Two strictly correlated electrons in a triple dot

In continuous three-dimensional space, the density ρ is a sum of normalized Gaussians ∝ exp(−a|r − R|²) with centres R on the z axis: weight 0.25 with a = 1 at z = 0, weight 1.5 with a = 2 at z = 3 and weight 0.25 with a = 2 at z = 6. At distance d the two electrons repel with 1/d. V is the least mean repulsion of any plan, a joint distribution of their positions with density ρ.

Bounds on V are rounded outwards (lower ones down, upper ones up). Percentages come from the printed numbers.

Let s be the distance from the z axis. Each electron has ⟨z⟩ = 3, a variance of 2.53 in z, and ⟨s²⟩ = 0.563. The mean d² is at most about 4(2.53 + 0.563), which would need a fixed centre of mass. As 1/d is falling and convex in d², V ≥ 0.284, which misses by 30% of V (in percentages, the best upper bound below stands for V). Independent electrons would repel by 0.795 (uncertified).

Putting them on opposite sides of the axis keeps ρ and maximizes d² = (z − z′)² + (s + s′)², which leaves a transport problem in the half-plane of (z, s). On a mesh, a plan that pairs cells gives an upper bound. A bilinear Kantorovich potential with u(r) + u(r′) ≤ 1/d everywhere gives V ≥ ∫ρu. Both allow for the curvature of 1/d, at most 2/d³, inside the cells, and for the density beyond the mesh.
cells | V ≥ | V ≤ | gap/V | time
18×6 | 0.329 | 0.416 | 21% | 0.3 s
30×10 | 0.3916 | 0.4078 | 4.0% | 0.5 s
48×16 | 0.4010 | 0.4056 | 1.1% | 2 s
72×24 | 0.40324 | 0.40495 | 0.42% | 13 s
108×36 | 0.40397 | 0.40468 | 0.18% | 140 s

Moving the dots, with their shapes fixed (72×24 cells):
centres | V ≥ | V ≤
0, 0.75, 1.5 | 0.5600 | 0.5622
0, 1.5, 3 | 0.4939 | 0.4959
0, 4.5, 9 | 0.3595 | 0.3614

The rest is uncertified, from the finest mesh. For an electron at a given z, the table has the density per unit length, the mean number to its left, its partner's mean position and distance, u on and off the axis, and half the Hartree potential on the axis, which an independent partner would give. Only the potentials' slopes are comparable.
z | per length | number to the left | partner's z | distance | u, s = 0 | u, s = 0.7 | ½v_H
−0.5 | 0.11 | 0.06 | 3.2 | 3.9 | −0.103 | −0.110 | 0.36
0 | 0.14 | 0.13 | 3.3 | 3.5 | −0.064 | −0.073 | 0.41
0.5 | 0.11 | 0.19 | 3.4 | 3.2 | −0.017 | −0.029 | 0.45
1 | 0.05 | 0.23 | 3.4 | 2.8 | 0.044 | 0.025 | 0.51
1.5 | 0.03 | 0.25 | 3.5 | 2.4 | 0.128 | 0.095 | 0.61
2 | 0.16 | 0.28 | 3.6 | 2.0 | 0.249 | 0.189 | 0.81
2.5 | 0.73 | 0.49 | 4.2 | 2.3 | 0.346 | 0.289 | 1.11
3 | 1.20 | 1.00 | 2.8 | 3.0 | 0.384 | 0.336 | 1.28
3.5 | 0.73 | 1.51 | 1.8 | 2.3 | 0.349 | 0.289 | 1.11
4 | 0.16 | 1.72 | 2.4 | 2.0 | 0.249 | 0.189 | 0.81
4.5 | 0.02 | 1.75 | 2.4 | 2.3 | 0.129 | 0.095 | 0.61
5 | 0.03 | 1.76 | 2.5 | 2.8 | 0.046 | 0.026 | 0.52
5.5 | 0.12 | 1.79 | 2.6 | 3.1 | −0.013 | −0.028 | 0.49
6 | 0.20 | 1.87 | 2.7 | 3.4 | −0.061 | −0.071 | 0.47
6.5 | 0.12 | 1.96 | 2.9 | 3.7 | −0.102 | −0.109 | 0.40

The plan has a correlation coefficient of −0.19 along the axis and −0.80 across it. Its mean d² is 8.056, against the limit of 12.4, and d has mean 2.712 and spread 0.84. With 1.75 electrons below z = 4.5, both lie on one side of it with probability 0.75; the least possible is 0.75, and independence gives 0.78.